Width of the third band of the optical superlattice −4 cos 2x + 5 cos 4x

An atom on the infinite line has H = −d²/dx² + V with V = −4 cos 2x + 5 cos 4x, of period π, in recoil units. Bound the width of band 3, counting the lowest as 1.

Bounds are rounded outwards (lower ones down, upper ones up). Percentages, and bounds on the width for this V, come from the printed numbers.

V is even, so by Floquet theory gap n lies between the levels aₙ and bₙ that grow out of cos nx and sin nx. Band 3 runs from max(a₂, b₂) to min(a₃, b₃), and bounding all four as below shows that these are a₂ and a₃. Subdividing the period proves V ≥ v = −5.41, against −9 from the amplitudes alone.

a₂ is the second level among 1, cos 2x, cos 4x, …, where
V × 1 = −4 cos 2x + 5 cos 4x
V cos 2x = −2 + 2.5 cos 2x − 2 cos 4x + 2.5 cos 6x
V cos 4x = 2.5 − 2 cos 2x − 2 cos 6x + 2.5 cos 8x
Twice the mean of f(H − E)g, for f and g up to cos 4x, is the matrix

  [−2E, −4, 5]
  [−4, 6.5 − E, −2]
  [5, −2, 16 − E]

At E = 6.62 its pivots in Gaussian elimination (exact in sign) are −13.2, 1.09 and −0.0543. As two are negative, min–max gives a₂ < 6.62. On the omitted waves H − E ≥ q² + v − E, where q ≥ 6 is the wave number. So the Schur complement is at least the matrix minus Σ uuᵀ/(q² + v − E), with u each wave's column of couplings. For the lower bound take E = 6.47:

omitted | u | denominator
cos 6x | (0, 2.5, −2) | 36 − 5.41 − 6.47 = 24.12
cos 8x | (0, 0, 2.5) | 64 − 5.41 − 6.47 = 52.12

The entries that change are
(2, 2): 0.03 − 6.25/24.12 ≈ −0.22912
(2, 3): −2 + 5/24.12 ≈ −1.79270
(3, 3): 9.53 − 4/24.12 − 6.25/52.12 ≈ 9.24425

The pivots become −12.9, 1.01 and 0.113. As only one is negative, a₂ ≥ 6.47.

a₃ is the second level among cos x, cos 3x, cos 5x, …, where
V cos x = −2 cos x + 0.5 cos 3x + 2.5 cos 5x
V cos 3x = 0.5 cos x − 2 cos 5x + 2.5 cos 7x
V cos 5x = 2.5 cos x − 2 cos 3x − 2 cos 7x + 2.5 cos 9x
Up to cos 5x the matrix is

  [−1 − E, 0.5, 2.5]
  [0.5, 9 − E, −2]
  [2.5, −2, 25 − E]

At E = 8.82 its pivots are −9.82, 0.205 and −0.253. As two are negative, a₃ < 8.82. For the lower bound take E = 8.66:

omitted | u | denominator
cos 7x | (0, 2.5, −2) | 49 − 5.41 − 8.66 = 34.93
cos 9x | (0, 0, 2.5) | 81 − 5.41 − 8.66 = 66.93

The entries that change are
(2, 2): 0.34 − 6.25/34.93 ≈ 0.16107
(2, 3): −2 + 5/34.93 ≈ −1.85686
(3, 3): 16.34 − 4/34.93 − 6.25/66.93 ≈ 16.13210

The pivots become −9.66, 0.187 and 0.817. As only one is negative, a₃ ≥ 8.66.

So 2.04 ≤ a₃ − a₂ ≤ 2.35. With other numbers of waves in each sector:

waves | a₂ | a₃ | uncertainty/width | time
2 | [5.6, 7.6] | [8.54, 9.03] | 114% | 2 ms
3 | [6.47, 6.62] | [8.66, 8.82] | 14% | 2 ms
4 | [6.498, 6.512] | [8.6874, 8.6897] | 0.75% | 2 ms
5 | [6.49973, 6.49992] | [8.68764, 8.68781] | 0.016% | 2 ms
6 | [6.499742, 6.499755] | [8.6876486, 8.6876502] | 0.00067% | 2 ms

The width therefore lies in [2.1878936, 2.1879082], about 44% of the free value 9 − 4.

A band's Wannier function is centred on x = 0 if its two edges have the same parity, and on π/2 otherwise (Kohn, Zak). Certified with up to 24 waves, and rounded outwards:

band | bottom | top | centre
1 | a₀ ≥ −1.51 | a₁ ≤ −1.28 | 0
2 | b₁ ≥ 0.49 | b₂ ≤ 1.09 | 0
3 | a₂ ≥ 6.49 | a₃ ≤ 8.69 | 0
4 | b₃ ≥ 10.71 | b₄ ≤ 15.91 | 0
5 | a₄ ≥ 16.94 | a₅ ≤ 25.16 | 0

Changing one amplitude:

amplitude of cos 4x | width of band 3
−5 | [2.75, 2.76]
0 | [3.96, 3.97]
2.5 | [2.92, 2.93]
5 | [2.18, 2.19]
10 | [1.39, 1.40]
15 | [1.06, 1.07]